A parabolic quantum dot with Dresselhaus coupling in a magnetic field

An electron in the continuum plane has H = ½π² + 18r² + (1/3)(σ_xπ_x − σ_yπ_y) − 0.25σ_z, with π = p + 1.75(−y, x) for a field B = 3.5, Pauli matrices σ and ħ = m = e = 1. Enclose E, the lowest level with J = L_z − σ_z/2 = −5/2.

Bounds, including intermediate ones, are rounded outwards (lower ones down, upper ones up). Relative gaps and percentages come from the printed numbers.

The Fock–Darwin frequencies are Ω = √(36 + 3.0625) = 6.25 and Ω ± B/2 = 8 and 4.5. With n₊ and n₋ circular quanta, L_z = n₊ − n₋ and the energy is 6.25 + 8n₊ + 4.5n₋ − 0.25σ_z. The coupling raises n₊ while turning ↓ to ↑, with the squared element (1/3·8)²(n₊ + 1)/6.25 = (256/225)(n₊ + 1), and raises n₋ while turning ↑ to ↓, with 0.36(n₋ + 1). The sector is a chain with energies aᵢ and bonds bᵢ from i to i + 1:
i | n₊, n₋, spin | aᵢ | bᵢ²
0 | 0, 2, ↑ | 15 | 1.08
1 | 0, 3, ↓ | 20 | 256/225
2 | 1, 3, ↑ | 27.5 | 1.44
3 | 1, 4, ↓ | 32.5 | 512/225
4 | 2, 4, ↑ | 40 | 1.8
5 | 2, 5, ↓ | 45 | 256/75

Read as a gauge field, the coupling costs 1/9, and the diamagnetic inequality gives H ≥ 6 − 1/9 − 0.25 = 203/36. Completing a square on each mode instead leaves 6.25 + 0.25 − 32/225 for ↓ and 6.25 − 0.25 − 0.08 for ↑, so H ≥ 5.92.

Cutting the chain gives upper bounds. For lower bounds, Cauchy–Schwarz trades each bond b of the tail for shifts −w and −b²/w of its two sites. If the tail then stays above ε, there are at most as many levels below ε as negative pivots dᵢ = aᵢ − ε − bᵢ²/dᵢ₊₁.

Keep 3 sites, with w alternating between 0.082 and 0.092 from b₂ on. Site 3 becomes 32.5 − 0.092 − 1.44/0.082 ≥ 14.847024, and site 4 becomes 40 − 0.082 − (512/225)/0.092 ≥ 15.183700. Every two sites these rise by 8.1 and 0.13. At ε = 14.789095:
  d₂ = 12.710905 − 0.082 ≈ 12.628905
  d₁ = 5.210905 − (256/225)/12.628905 ≈ 5.1208119
  d₀ = 0.210905 − 1.08/5.1208119 ≈ 0.00000094
With no negative pivots, E ≥ 14.789095. The plain cut at ε = 14.789119 has
  d₂ = 12.710881
  d₁ = 5.210881 − (256/225)/12.71088 ≈ 5.1213689
  d₀ = 0.210881 − 1.08/5.1213689 ≈ −0.00000012
With one negative pivot, E ≤ 14.789119.

Keep 4 sites, with w alternating between 0.092 and 0.06 from b₃ on. Site 4 becomes 40 − 0.06 − (512/225)/0.092 ≥ 15.20570048, and site 5 becomes 45 − 0.092 − 1.8/0.06 ≥ 14.90800000. Every two sites these rise by 0.13 and 6.5. At ε = 14.78909598:
  d₃ = 17.71090402 − 0.092 ≈ 17.618904
  d₂ = 12.71090402 − 1.44/17.618904 ≈ 12.62917362
  d₁ = 5.21090402 − (256/225)/12.62917362 ≈ 5.1208127906
  d₀ = 0.21090402 − 1.08/5.1208127906 ≈ 0.00000000063
With no negative pivots, E ≥ 14.78909598. The plain cut at ε = 14.78909611 has
  d₃ = 17.71090389
  d₂ = 12.71090389 − 1.44/17.7109 ≈ 12.629598
  d₁ = 5.21090389 − (256/225)/12.629598 ≈ 5.12081569
  d₀ = 0.21090389 − 1.08/5.12081569 ≈ −0.000000010
With one negative pivot, E ≤ 14.78909611.

In exact arithmetic, with gaps relative to the oscillator energy 6.25:
sites | first w | lower | upper | relative gap | seconds
1 | 0.22 | 14.77 | 15.01 | 0.038 | 0.04
2 | 0.092 | 14.7890 | 14.7927 | 5.9e-4 | 0.05
3 | 0.082 | 14.789095 | 14.789119 | 3.8e-6 | 0.04
4 | 0.092 | 14.78909598 | 14.78909611 | 2.1e-8 | 0.05

The eigenstate's weights on sites 0 to 3 are about 0.9602, 0.0395, 2.8e-4 and 1.3e-6 (uncertified). They give ⟨σ_z⟩ ≈ 0.921. Second-order perturbation theory from site 0 gives 15 − 1.08/5 ≈ 14.78400, which is below the best lower bound by 0.082% of 6.25.

The lowest level at six values of J:
J | without the coupling | lower | upper
3/2 | 14.5 | 14.20693 | 14.20694
1/2 | 6.5 | 6.35069 | 6.35070
−1/2 | 6 | 5.92773 | 5.92774
−3/2 | 10.5 | 10.35748 | 10.35749
−5/2 | 15 | 14.78909 | 14.78910
−7/2 | 19.5 | 19.22242 | 19.22243
Of these, J = −1/2 is the lowest. Any other J has n₊ ≥ 2 or n₋ ≥ 4, so its quanta carry at least 16. Completing squares with a share 0.1 of that energy absorbs the coupling, and leaves at least 6.25 + 0.9·16 + min(0.25 − (32/225)/0.1, −0.25 − 0.08/0.1) ≥ 19.477, so J = −1/2 is the ground state.